Free energy of the two-species Widom–Rowlinson gas on the stacked triangular lattice

The infinite stacked triangular lattice has a site at each integer (x,y,z). Bonds join sites that differ by (1,0,0), (0,1,0), (0,0,1) or (1,−1,0). Each site is empty (0, with n = 0) or holds a particle a or b (n = 1). cᵢⱼ is 1 for two particles of different species and otherwise 0. The Boltzmann weight has a factor (1 − cᵢⱼ) for each bond and (1/2)^nᵢ for each site. Z sums these weights on a box of N sites with free boundaries. Bound p = lim (ln Z)/N, which is −βf per site.

Bounds are rounded outwards (lower ones down, upper ones up), and the gaps between them come from the printed numbers.

Give the states 0, a, b independent probabilities (2/3, 1/3, 0) on every site, which breaks no exclusion. By Gibbs–Bogoliubov, p is at least any state's entropy plus its mean log weight, here 0.6365 + (1/3) ln(1/2), so p ≥ 0.4054.

Order the sites by z, then y, then x, and write the weight as a product of one factor W per site, which depends on that site and on a few earlier ones, its shield. Summing over the last site turns its W into a number R(shield), and so on backwards, so each site multiplies Z by between min R and max R. Moving a positive factor from some sites in one W to their translates in another leaves p unchanged, and can make R more even. Site 0 is the origin, and its shield is the first k of 1, 2, … = (−1,0,0), (1,−1,0), (0,−1,0), (0,0,−1), (2,−1,0), (0,1,−1), (−1,1,−1), (1,0,−1), (−1,2,−1), (1,1,−1), (0,2,−1), (−2,0,0). Shield states are listed up to permuting the species. States that break an exclusion within the shield cannot occur, and are left out.

With nothing moved, only the sites that interact with site 0 matter.
With the exclusion already obeyed on 1–3 and 2–3, W = (1 − c₀₁)(1 − c₀₂)(1 − c₀₃)(1 − c₀₄) · (1/2)^n₀, so R(0000) = 1 + 2×1/2 = 2, R(00ab) = R(0a0b) = R(0aab) = R(a00b) = R(a0ab) = R(aa0b) = R(aaab) = R(ab00) = R(ab0a) = R(ab0b) = 1, and otherwise R = 3/2.
Hence 1 ≤ e^p ≤ 2, and 0.000 ≤ p ≤ 0.694.

At k = 4, move factors from 2 to 0; 3 to 0; 4 to 0 and 2,3 to 0,1.
With the exclusion already obeyed on 1–3 and 2–3, W = (1 − c₀₁)(1 − c₀₂)(1 − c₀₃)(1 − c₀₄) · (1/2)^n₀ · (6/7)^(3n₀ − n₀n₁ − n₂ + n₂n₃ − n₃ − n₄), so R(0000) = 559/343, R(000a) = R(00a0) = R(0a00) = R(0aa0) = 451/294, R(00aa) = R(0a0a) = R(0aaa) = 451/252, R(a000) = 67/49, R(a00a) = R(a0a0) = R(aa00) = R(aaa0) = 67/42, R(a00b) = R(ab00) = 7/6, R(a0aa) = R(aa0a) = R(aaaa) = 49/36 + 1/2 = 67/36, and otherwise R = 49/36.
Hence 7/6 ≤ e^p ≤ 67/36, and 0.154 ≤ p ≤ 0.622.

At k = 5, move factors from 4 to 0 and 1,2 to 0,5.
With the exclusion already obeyed on 1–3, 2–3 and 2–5, W = (1 − c₀₁)(1 − c₀₂)(1 − c₀₃)(1 − c₀₄) · (1/2)^n₀ · (7/9)^(c₀₅ − c₁₂ + n₀ − n₄). The 62 sums run from R(00ab0) = 9/7 to R(000a0) = 9/7 + 1/2 = 25/14.
Hence 9/7 ≤ e^p ≤ 25/14, and 0.251 ≤ p ≤ 0.580.

Next, arbitrary moved factors are optimized for each side separately, the lower one by a local search, which tries breaking the symmetry only up to k = 11. The upper bound is then the Markov entropy decomposition, which replaces the entropy per site by that of a site given its shield. Gaps are relative to Δ ≈ 0.432, the midpoint of the best bounds.
k | shield states | p ≥ | p ≤ | gap/Δ | time
4 | 26 | 0.405 | 0.518 | 26% | 0.2 s
5 | 62 | 0.407 | 0.482 | 17% | 0.3 s
6 | 144 | 0.411 | 0.482 | 16% | 0.3 s
7 | 308 | 0.411 | 0.481 | 16% | 0.4 s
8 | 677 | 0.411 | 0.458 | 11% | 0.9 s
9 | 1,497 | 0.411 | 0.458 | 11% | 1 s
10 | 3,342 | 0.411 | 0.457 | 11% | 5 s
11 | 6,704 | 0.411 | 0.452 | 9.5% | 13 s
12 | 16,187 | 0.411 | 0.452 | 9.5% | 18 s

Adding (2,−1,0) at k = 5 divides the gap by 1.5. The table's lower bounds first beat the product state's at k = 5. The Bethe approximation, 0.4246, is not excluded by the bounds. At k = 7, the upper bound is 0.694 with nothing moved, 0.578 with one-site factors, 0.489 with pairs and 0.481 with triples, as with all factors.

The local distribution that attains the k = 12 upper bound has, uncertified, ⟨nᵢ⟩ = 0.299, against 0.333 in the product state. With the weight (1/2)^(nᵢ) changed to w^(nᵢ), the bounds on p are these.
w | product state ≥ | k = 7 ≥ | k = 7 ≤
1/5 | 0.182 | 0.229 | 0.257
1/3 | 0.287 | 0.314 | 0.367
2/5 | 0.336 | 0.348 | 0.415
1/2 | 0.405 | 0.411 | 0.481
3/5 | 0.470 | 0.470 | 0.541
2/3 | 0.510 | 0.510 | 0.578
4/5 | 0.587 | 0.587 | 0.648